Six neutrons in the 0k17/2 shell with an attraction in J = 2 pairs alone: bounds on the lowest I = 12 level

Six neutrons occupy one j = 17/2 orbit, a finite basis of 18 states. In MeV,
H = −n₂,
where n_J counts the pairs of angular momentum J = 0, 2, …, 16. The lowest level thus has as many J = 2 pairs as its quantum numbers permit. Bound E, the lowest of the 41 levels with total spin I = 12.

Bounds are rounded outwards (lower ones down, upper ones up), and the certificate's collected terms down. Gaps and percentages come from the printed numbers.

⟨H⟩ depends only on the mean n_J ≥ 0, so minimizing it under any conditions that every state obeys bounds E from below. There are 6·5/2 = 15 pairs, so E ≥ 15·(−1) = −15. Written as a sum over pairs, I² fixes X = 6 n₂ + 20 n₄ + 42 n₆ + 72 n₈ + 110 n₁₀ + 156 n₁₂ + 210 n₁₄ + 272 n₁₆ at I(I + 1) + 6·4·j(j + 1) = 156 + 1938 = 2094. These sum rules give −7.47, at n₂ ≈ 7.47 and n₁₆ ≈ 7.53.

The square of the rank-k multipole operator (k = 2, …, 17) can't be negative. Recoupled into pairs, it is G_k = 6 + 2 Σ R_k(J) n_J ≥ 0, with R_k(J) = −18{17/2 17/2 J; 17/2 17/2 k} (a 6j symbol). With v particles unpaired (the seniority), the quasi-spin Casimir gives n₀ = (6 − v)(14 − v)/36. The levels divide into 1 with v = 2, 8 with v = 4 and 32 with v = 6, so n₀ ≤ 4/3.

Of these 17 inequalities the minimum violates four. Each step imposes the violated one that raises the bound most. Bounds come from the unrounded minima.
1. G₁₇ ≈ 6 − 2 n₀ − 1.4316 n₂ − 0.6507 n₄ − 0.1839 n₆ − 0.0311 n₈ − 0.003 n₁₀ − 0.0001 n₁₂ − 3×10⁻⁶ n₁₄ − 2×10⁻⁸ n₁₆ is −4.69 there. Imposing G₁₇ ≥ 0 gives E ≥ −4.20, at n₂ ≈ 4.19, n₁₂ ≈ 3.72 and n₁₄ ≈ 7.09. In its place, G₃ (which was −8.9) would give −4.65, G₅ (which was −8.3) would give −6.29 and G₁₂ (which was −1.5) would give −6.95.
2. G₃ = 6 − (9044 n₀ + 7091 n₂ + 3241 n₄ − 994 n₆ − 3766 n₈ − 3595 n₁₀ − 329 n₁₂ + 3640 n₁₄ + 1904 n₁₆)/4522 is −6.0 there. Imposing G₃ ≥ 0 gives E ≥ −4.19, at n₂ ≈ 4.185, n₁₀ ≈ 2.662, n₁₂ ≈ 3.806 and n₁₆ ≈ 4.347. In its place, G₁₂ (which was −0.95) would give −4.19 and G₁₀ (which was −1.6) would give −4.20.
3. G₅ ≈ 6 − 2 n₀ − 0.983 n₂ + 0.4206 n₄ + 0.8345 n₆ + 0.0042 n₈ − 0.7209 n₁₀ − 0.0181 n₁₂ + 0.707 n₁₄ − 0.9303 n₁₆ is −4.15 there. Imposing G₅ ≥ 0 gives E ≥ −3.63, at n₂ ≈ 3.62, n₈ ≈ 4.33, n₁₄ ≈ 2.50 and n₁₆ ≈ 4.54. In its place, G₁₂ (which was −1.2) would give −4.19.
Now all 17 hold, and G₁₇ is no longer tight. For a certificate, subtract the conditions with rounded multipliers, collect terms, and give all 15 pairs the lowest coefficient:
H ≥ H − 0.2811 G₃ − 0.1612 G₅ − 0.002515 (X − 2094)
≥ 2.6126 + 0.8846 n₀ − 0.4159 n₂ + 0.0833 n₄ − 0.3020 n₆ − 0.4159 n₈ − 0.3840 n₁₀ − 0.4099 n₁₂ − 0.4159 n₁₄ − 0.4158 n₁₆
≥ 2.6126 − 15·0.4159 ≥ −3.63.
Leaving out one group at a time, the linear program falls to −6.95 without the odd-rank G_k, and can spare seniority or the even-rank G_k.

Trial states in this sector bound E from above. The one of seniority 2, with n_J ≈ 1.33, 0.32, 0.99, 0.94, 1.79, 1.72, 2.40, 2.54, 2.97, gives E ≤ −0.31. One of greatest G₂, with n_J ≈ 0.23, 1.13, 2.14, 1.69, 1.89, 0.81, 0.71, 1.73, 4.69, gives E ≤ −1.12. The best I = 12 vector in 382 determinants (20 ms), with n_J ≈ 0.02, 2.16, 0.79, 1.25, 1.49, 1.57, 1.80, 2.53, 3.38, gives E ≤ −2.15. The best vector's excess of 1.48 MeV over −3.63 comes from the certificate's terms (multiplier times value in the unrounded state), led by 0.1612·2.70 for G₅ (29%), 0.2811·1.44 for G₃ (27%), 0.4992·0.794 for n₄ (27%), 0.1139·1.25 for n₆ (10%) and 0.0319·1.57 for n₁₀ (3%).

For O of the form a†a†a† (T1) or a†a†a (T2), the three-body terms of O†O + OO† ≥ 0 cancel, which leaves 46 matrix conditions on the n_J, of size ≤ 9. Step 3 violates 21, above all T2 at rank 11/2. That one implies −41 n₀ − 66 n₂ + 90 n₄ + 110 n₆ − 7 n₈ − 14 n₁₀ + 17 n₁₂ + 56 n₁₄ − 31 n₁₆ ≥ 0, where step 3 has −270, and this cut alone gives −3.23. With all 46, a minimum (uncertified) has n_J ≈ 0.00, 2.70, 0.22, 1.26, 1.64, 1.48, 1.57, 2.82, 3.32.
conditions | E ≥ | gap | time
sum rules | −7.47 | 320% | <1 ms
linear program | −3.63 | 89% | 2 ms
+ T1 | −3.63 | 89% | 40 ms
+ T2 | −2.70 | 33% | 0.1 s
Gaps to the upper bound are shares of the 1.66 MeV of binding below −0.49, the mean energy of all states. So −2.70 ≤ E ≤ −2.15 MeV, with the lower bound from the T2 row, whose own certificate isn't printed.

Nearby spins have these numbers of levels, two lower bounds and upper bound.
I | levels | linear program | + T1, T2 | E ≤
8 | 37 | −3.84 | −2.88 | −2.25
9 | 33 | −3.80 | −2.84 | −2.00
10 | 40 | −3.75 | −2.80 | −2.32
11 | 33 | −3.69 | −2.75 | −2.07
12 | 41 | −3.63 | −2.70 | −2.15
13 | 33 | −3.56 | −2.65 | −2.07
14 | 37 | −3.49 | −2.59 | −1.97
15 | 31 | −3.42 | −2.53 | −1.68
A further trial vector, of unrestricted spin, puts the ground state at or below −2.56. Run on all 36 possible spins, listed or not, the linear program leaves I ≤ 23 for it, the least bound among the rest being −2.51 at I = 24. Adding T1 and T2 leaves I ≤ 14, the least bound among the rest being −2.53 at I = 15.